Stretching zero-point energy of HBS

Consider the 2 bonds of HBS, leaving out all other motion: 1 is B–S (1.599 Å, a = 1.64 Å⁻¹); 2 is B–H (1.169 Å, a = 1.65 Å⁻¹). With Δrᵢ a bond's extension and aᵢ its Morse parameter, let xᵢ = aᵢΔrᵢ ∈ ℝ, pᵢ = −i∂/∂xᵢ and yᵢ = 1 − exp(−xᵢ). Wilson's kinetic matrix and B3LYP/def2-TZVPP force constants, rounded and without couplings under 0.4%, give symmetric matrices g and f. In cm⁻¹, H = p·gp + y·fy, with

p·gp = 5.54p₁² + 49.7p₂² − 8.3p₁p₂,
y·fy = 69700y₁² + 40000y₂² − 950y₁y₂.

Bound its lowest eigenvalue E. All claims are about this model, not about experiment.

Bounds, including any figure marked "at least" or "at most", are rounded outwards (lower ones down, upper ones up); within lower bounds, ε and d·η/2 are rounded up, and the bonds' energies down, while the full N is shrunk slightly. The percentages below come from the printed numbers.

Uncoupled, each bond would be a Morse oscillator with energy √(gᵢᵢfᵢᵢ) − gᵢᵢ/4, in all 620.015 + 1397.540 = 2017.555. Since |2gᵢⱼpᵢpⱼ| ≤ ε(gᵢᵢpᵢ² + gⱼⱼpⱼ²) for ε = |gᵢⱼ|/√(gᵢᵢgⱼⱼ), and likewise for f, paying for the cross terms leaves the shares (0.749, 0.749) of the gᵢᵢ and (0.991, 0.991) of the fᵢᵢ. So E ≥ 534.32 + 1205.44 = 1739.76, and with one quantum in bond 1 the next level is at least 2802.19.

Completing a square with any vector field F(x) gives p·gp ≥ div F − F·g⁻¹F. Take F = N(y − η) for a matrix N with diagonal d, so that div F = Σdᵢ(1 − yᵢ), and put η = f⁻¹d/2. What remains is a quadratic form, and

E ≥ tr N − d·η/2 whenever f − Nᵀg⁻¹N ⪰ 0.

For N = diag(495.4, 1276.1) that matrix has the pivots 22400, 5.26, and E ≥ 1771.5 − 11.12. The choice N = √(gf) makes the matrix vanish. Its trace is half the sum of the harmonic frequencies 1193.0, 2844.1, which before their rounding is at least 2018.570. It has d = (612.50, 1406.07) and η = (0.00451, 0.0176), whose unrounded values give d·η/2 ≤ 13.777. A rounded version that passes the test exactly is N = [612.5, −83.54; −154.99, 1406.06], which gives 2004.783.

From above, take the product of exp(−bᵢ(1 − mᵢ)xᵢ + bᵢyᵢ), with b = (112.2, 28.37) and means ⟨y⟩ = m = (0.00458, 0.0177). Its energy is 1001.89 (kinetic) + 1001.68 (variances) + 13.92 (m·fm). Ritz's method multiplies it by polynomials in y. Each distance below is to the best opposite bound, 2004.83370 or 2004.83463, relative to the anharmonic correction 13.777.

method | bound | distance | time
N diagonal | ≥ 1760.38 | 1770% | 20 ms
N full (4 entries) | ≥ 2004.793 | 0.30% | 2 ms
degree 0 (1 function) | ≤ 2017.5 | 92% | 10 ms
degree 2 (6 functions) | ≤ 2005.06 | 1.6% | 10 ms
degree 4 (15 functions) | ≤ 2004.8391 | 0.039% | 10 ms
degree 6 (28 functions) | ≤ 2004.83463 | 0.0068% | 10 ms

Temple's inequality, with the variance 0.7351 at degree 6 and the next level's bound 2802.19, gives E ≥ 2004.83370. That beats the full N. So 2004.83370 ≤ E ≤ 2004.83463 for HBS, and the uncoupled value is too high by at least 12.

Relative to the diagonal, bonds 1 and 2 are coupled by −0.250 in g and −0.009 in f, and their y's have correlation −0.113 in the Ritz state. Ignoring it costs at most 250 from below (N diagonal) and at most 13 from above (a product).

For other masses, recalculate the full N, and the Ritz value at degree 6 with b and m adapted to the new g. A deuteron on bond 2 makes g₂₂ = 26.95 and 1629.576 ≤ E ≤ 1629.641.

Gaps and ratios use the printed bounds unless stated. Intermediate decimals and uncertified values are each rounded from full precision. The final lower bound is from Temple's inequality. The rounded N that is printed proves less.